Flux 0 or π in the Hubbard model on a chain with triangles, four-rings and five sites per cell

Spin-½ electrons move on an infinite one-dimensional lattice with sites A, B, C, D and E in each cell. Each cell's bonds, with the far end's cell offset in brackets, are of four types:
  α: A–B, A–E
  β: B–D, D–E
  γ: C–D, C–D(1)
  δ: C–C(1)
Coordination numbers are 2 for A, B and E, and 4 for C and D.

  H = −Σ_bonds t T_ij + Σ_sites U d_i,

with T_ij = Σ_σ (c†_iσ c_jσ + h.c.), n_i = n_i↑ + n_i↓ and d_i = n_i↑ n_i↓. Here t = 1 and U = 1. In a second model t has the opposite sign on D–E, in every cell. Which has the lower ground-state energy per site e, at n = 4/5, 1, 6/5, 8/5 and 9/5 electrons per site?

Bounds are rounded outwards (lower ones down, upper ones up), and a tiny safety margin can shift even round values. Gaps come from the printed numbers.

Only the product of signs around a ring matters. The mean diagonal element of the k-th power of the matrix −t_ij sums closed walks of k steps. For k = 2 to 6 it is 2.8, −1.2, 16.4, −18 and 120.4 in the first model, and 2.8, −1.2, 13.2, −18 and 91.6 in the second, so rings of four sites tell them apart.

Lower bounds come from Anderson's argument. In a symmetry-averaged state equivalent terms have equal means, so one cell of H − μ Σ n_i has the same mean as any cluster operator h with the same total coefficient for each type of term. That mean is at least the lowest level of h over all particle numbers, or the sum of these if several clusters share h. The equivalent sites are B ~ E. In the second model the symmetries may change signs of c, so within a type a hopping on a reversed bond counts with a minus sign. The coefficients are optimized on the sites C0 B1 C1 D1 (I) and A0 B0 D0 E0 (II), and then on C0 D0 A1 B1 C1 D1 E1, there with T_ij and S_i·S_j allowed on further pairs (S_i the spin at i), in 2 s a point. Sites are named by position, so B1 is site B of cell 1. Upper bounds are from matrix-product states of bond dimension up to 56. The gap between the two is given relative to the energy that the upper bound gains over uncorrelated sites, filled at random so as to minimize just the on-site terms.

For the first model at n = 6/5, with sites numbered from 1 as listed, the coefficients on four sites, at μ = 1.12, round to
  h on I = −0.16 T_24 − 2(T_14 + T_34)/2 − T_13 + 0.02 d_2 + (d_1 + d_3)/2 + 0.89 d_4 + 0.03 n_2 − 1.12(n_1 + n_3)/2 − 1.31 n_4.
  h on II = −2(T_12 + T_14)/2 − 1.84(T_23 + T_34)/2 + d_1 + 1.98(d_2 + d_4)/2 + 0.11 d_3 − 1.12 n_1 − 2.27(n_2 + n_4)/2 + 0.19 n_3.
With 0, 1, 2, … electrons the lowest levels are about 0.00, −2.86, −5.485, −5.505, −5.507, −5.18, −4.56, −3.83, −2.89 on I; 0.00, −2.85, −5.46, −6.35, −6.73, −6.968, −6.970, −5.21, −3.31 on II. The proved minima give e ≥ [−5.5068 − 6.9704 + 1.12 × 6]/5 ≥ −1.152.

For the second, the coefficients on four sites, at μ = 2.3, round to
  h on I = −0.09 T_24 − 2(T_14 + T_34)/2 − T_13 + 0.06 d_2 + (d_1 + d_3)/2 + 0.38 d_4 − 2.3(n_1 + n_3)/2 − 0.97 n_4.
  h on II = −T_12 − T_14 − 0.95 T_23 + 0.96 T_34 + d_1 + 0.97 d_2 + 0.97 d_4 + 0.62 d_3 − 2.3 n_1 − 2.3 n_2 − 2.3 n_4 − 1.33 n_3.
The levels are about 0.00, −3.09, −6.039, −6.077, −6.075, −6.039, −5.86, −5.51, −5.10 on I; 0.00, −3.71, −7.13, −10.20, −13.02, −13.365, −13.366, −13.27, −12.90 on II. The proved minima give e ≥ [−6.0771 − 13.3661 + 2.3 × 6]/5 ≥ −1.129.

The table's other lower bounds, including all those on 7 sites, come from separate certificates that are not shown. Unless stated otherwise, what follows uses the better lower bound in each row.
n | model | lower bound, 4 sites | lower bound, 7 sites | upper bound | uncorrelated sites | gap
4/5 | first | −1.412 | −1.289 | −1.171 | 0 | 10%
4/5 | second | −1.527 | −1.383 | −1.298 | 0 | 6.5%
1 | first | −1.313 | −1.196 | −1.115 | 0 | 7.3%
1 | second | −1.522 | −1.427 | −1.286 | 0 | 11%
6/5 | first | −1.152 | −1.041 | −0.963 | 0.200 | 6.7%
6/5 | second | −1.129 | −1.087 | −1.016 | 0.200 | 5.8%
8/5 | first | −0.283 | −0.276 | −0.262 | 0.600 | 1.6%
8/5 | second | −0.163 | −0.151 | −0.140 | 0.600 | 1.5%
9/5 | first | 0.337 | 0.342 | 0.347 | 0.800 | 1.1%
9/5 | second | 0.399 | 0.399 | 0.401 | 0.800 | 0.50%

The second energy minus the first lies, at
  n = 4/5: between −1.383 + 1.171 = −0.212 and −1.298 + 1.289 = −0.009, so the second model is lower.
  n = 1: between −1.427 + 1.115 = −0.312 and −1.286 + 1.196 = −0.09, so the second model is lower.
  n = 6/5: between −1.087 + 0.963 = −0.124 and −1.016 + 1.041 = 0.025, so these bounds do not decide. The trial energies differ by −0.053.
  n = 8/5: between −0.151 + 0.262 = 0.111 and −0.140 + 0.276 = 0.136, so the first model is lower.
  n = 9/5: between 0.399 − 0.347 = 0.052 and 0.401 − 0.342 = 0.059, so the first model is lower.
The 4-site bounds already decide n = 8/5 and 9/5. By continuity the two energies cross between n = 1 and 8/5.